The hyperfine ground state of a metal ion with 18 nuclei

A spin 1, S₁, has H = Σ A S₁·I (model values, MHz) with 6 × ³¹P (I = 1/2, A = 10), 1 × ¹⁴N (I = 1, A = 6), 4 × ³¹P (I = 1/2, A = 3), 6 × ¹⁹F (I = 1/2, A = −2) and 1 × ⁵⁹Co (I = 7/2, A = −60). Bound the lowest energy E₀.

Bounds are rounded outwards (lower ones down, upper ones up), term by term in the sums for δ. Errors come from the printed bounds.

E₀ is at least the sum of the minima of H's parts, and for spins a ≤ b a dot product lies between −a(b+1) and ab. Nucleus by nucleus, E₀ ≥ −6×10×(1/2)×(1 + 1) − 6×1×(1 + 1) − 4×3×(1/2)×(1 + 1) − 6×2×1×(1/2) − 60×1×(7/2) = −300.

Call the groups' total spins S₂ to S₆. A star of bonds has no sign problem, so by Perron–Frobenius the ground state has each at its largest size, K = 6×1/2 = 3 for S₂, 1 for S₃, 4×1/2 = 2 for S₄, 6×1/2 = 3 for S₅ and 7/2 for S₆. Lieb–Mattis gives its total spin, S = |3 + 1 + 2 − 3 − 7/2 − 1| = 3/2. The collinear state gives E₀ ≤ −1×(10×3 + 6×1 + 3×2 + 2×3 + 60×7/2) = −258, and group by group E₀ ≥ −10×1×(3 + 1) − 6×1×(1 + 1) − 3×1×(2 + 1) − 2×1×3 − 60×1×(7/2) = −277.

Slice the couplings into nested layers, each with one coupling to a sum of spins S(…):
  4 S₁·S₂ ≥ −4×1×(3 + 1) = −16
  3 S₁·S(2,3) ≥ −3×1×(4 + 1) = −15
  3 S₁·S(2,3,4) ≥ −3×1×(6 + 1) = −21
  −2 S₁·S₅ ≥ −2×1×3 = −6
  −60 S₁·S₆ ≥ −60×1×(7/2) = −210
So E₀ ≥ −268.

The negative couplings give at least −216, and the positive ones can be treated better. Split S₁ into 2 spins 1/2, and minimize each alone. For spin 1/2 and A > 0 the ground state has every group up and the central spin down, mixed with single flip-flops. Its energy is −ΣAK/2 − δ, where the secular equation reads δ = Σ A²K/(2ΣAK + 2δ − A). Here 2ΣAK = 84 and A²K = 10²×3 = 300, 6²×1 = 36, 3²×2 = 18. The right side falls with δ, so upper and lower bounds alternate, starting from half the largest A:
  δ ≤ 5 gives δ ≥ 300/84 + 36/88 + 18/91 ≥ 3.571 + 0.409 + 0.197 = 4.177
  δ ≥ 4.177 gives δ ≤ 300/82.354 + 36/86.354 + 18/89.354 ≤ 3.643 + 0.417 + 0.202 = 4.262
  δ ≤ 4.262 gives δ ≥ 300/82.524 + 36/86.524 + 18/89.524 ≥ 3.6353 + 0.416 + 0.201 = 4.2523
  δ ≥ 4.2523 gives δ ≤ 300/82.5046 + 36/86.5046 + 18/89.5046 ≤ 3.6362 + 0.4162 + 0.2012 = 4.2536
So E₀ ≥ −216 − 2×(84/4 + 4.2536) = −266.5072.

From above, couple spins of sizes a and b to c (a ⊗ b → c), step by step. In a coupled state Sᵢ acts as gᵢS(X) (projection theorem), with g = 1 at first. Joining X to Y adds the energy G times the product S(X)·S(Y), where G = Σ A gᵢgⱼ over the bonds between them:
  Align S(1,6) to 9/2: g = 2/9 for spin 1 and 7/9 for spin 7/2, inner bonds −60×3.5 = −210.
  Align S(2,3,4) to 6: g = 1/6 for spin 1, 1/3 for spin 2 and 1/2 for spin 3.
  S(1,6) with S(2,3,4), 9/2 ⊗ 6 → 3/2: product (3.75 − 24.75 − 42)/2 = −31.5, G = 10×(2/9)×(1/2) + 6×(1/6)×(2/9) + 3×(2/9)×(1/3) = 14/9, energy −49; g scales by (24.75 − 31.5)/3.75 = −9/5 and 14/5.
  S(1,2,3,4,6) with S₅, 3/2 ⊗ 3 → 3/2: product (3.75 − 3.75 − 12)/2 = −6, G = −2×(−2/5) = 0.8, energy −4.8.
So E₀ ≤ −210 − 49 − 4.8 = −263.8, with S = 3/2.

Diagonalizing 1568 states certifies −264.840 ≤ E₀ ≤ −264.839 MHz. Measured from the upper end, and relative to the 6.839 that it gains below the collinear state, the errors are 514% for nuclei, 178% for groups, 46% for layers, 24% for δ and 15% for the coupled state. At total Sᶻ = 3/2, ⟨Sᶻ⟩ ≈ 0.555 for S₁, −1.615 for S₂, −0.559 for S₃, −1.163 for S₄, 2.299 for S₅ and 1.982 for S₆, which add up to it apart from rounding.